Stretching zero-point energy of singlet PbF₂

Consider the 2 bonds of singlet PbF₂, leaving out all other motion: 1 and 2 are Pb–F (2.056 Å, a = 1.62 Å⁻¹). With Δrᵢ a bond's extension and aᵢ its Morse parameter, let xᵢ = aᵢΔrᵢ ∈ ℝ, pᵢ = −i∂/∂xᵢ and yᵢ = 1 − exp(−xᵢ). Wilson's kinetic matrix and B3LYP/def2-TZVPP force constants, rounded and without couplings under 0.4%, give symmetric matrices g and f. In cm⁻¹, H = p·gp + y·fy, with

p·gp = 2.54(p₁² + p₂²) − 0.052p₁p₂,
y·fy = 26800(y₁² + y₂²) + 2300y₁y₂.

Bound its lowest eigenvalue E. All claims are about this model, not about experiment.

Bounds, including any figure marked "at least" or "at most", are rounded outwards (lower ones down, upper ones up); within lower bounds, ε and d·η/2 are rounded up, and the bonds' energies down, while the full N is shrunk slightly. The percentages below come from the printed numbers.

Uncoupled, each bond would be a Morse oscillator with energy √(gᵢᵢfᵢᵢ) − gᵢᵢ/4, in all 2·260.2711 = 520.5422. Since |2gᵢⱼpᵢpⱼ| ≤ ε(gᵢᵢpᵢ² + gⱼⱼpⱼ²) for ε = |gᵢⱼ|/√(gᵢᵢgⱼⱼ), and likewise for f, paying for the cross terms leaves the shares (0.989, 0.989) of the gᵢᵢ and (0.957, 0.957) of the fᵢᵢ. So E ≥ 2·253.19 = 506.38, and with one quantum in bond 1 the next level is at least 1009.01.

Completing a square with any vector field F(x) gives p·gp ≥ div F − F·g⁻¹F. Take F = N(y − η) for a matrix N with diagonal d, so that div F = Σdᵢ(1 − yᵢ), and put η = f⁻¹d/2. What remains is a quadratic form, and

E ≥ tr N − d·η/2 whenever f − Nᵀg⁻¹N ⪰ 0.

For N = diag(256.5, 256.5) that matrix has the pivots 895, 19.9, and E ≥ 513 − 1.18. The choice N = √(gf) makes the matrix vanish. Its trace is half the sum of the harmonic frequencies 513.1, 530.2, which before their rounding is at least 521.62790. It has d = (260.81, 260.81) and η = (0.00467, 0.00467), whose unrounded values give d·η/2 ≤ 1.21689. A rounded version that passes the test exactly is N = [260.8, 4.26; 4.26, 260.8], which gives 520.383.

From above, take the product of exp(−bᵢ(1 − mᵢ)xᵢ + bᵢyᵢ), with b = (102.7, 102.7) and means ⟨y⟩ = m = (0.00467, 0.00467). Its energy is 259.640 (kinetic) + 259.736 (variances) + 1.219 (m·fm). Ritz's method multiplies it by polynomials in y. Each distance below is to the best opposite bound, 520.411330 or 520.411331, relative to the anharmonic correction 1.21689.

method | bound | distance | time
N diagonal | ≥ 511.82 | 706% | 20 ms
N full (4 entries) | ≥ 520.41101 | 0.026% | 3 ms
degree 0 (1 function) | ≤ 520.60 | 16% | 10 ms
degree 2 (6 functions) | ≤ 520.41202 | 0.057% | 10 ms
degree 4 (15 functions) | ≤ 520.411332 | 0.00016% | 10 ms
degree 6 (28 functions) | ≤ 520.411331 | 8.2×10⁻⁵% | 20 ms

Temple's inequality, with the variance 1.439×10⁻⁶ at degree 6 and the next level's bound 1009.01, gives E ≥ 520.411330. That beats the full N. So 520.411330 ≤ E ≤ 520.411331 for singlet PbF₂, and the uncoupled value is too high by at least 0.13.

Relative to the diagonal, bonds 1 and 2 are coupled by −0.010 in g and 0.043 in f, and their y's have correlation −0.027 in the Ritz state. Ignoring it costs at most 8.6 from below (N diagonal) and at most 0.19 from above (a product).

Gaps and ratios use the printed bounds unless stated. Intermediate decimals and uncertified values are each rounded from full precision. The final lower bound is from Temple's inequality. The rounded N that is printed proves less.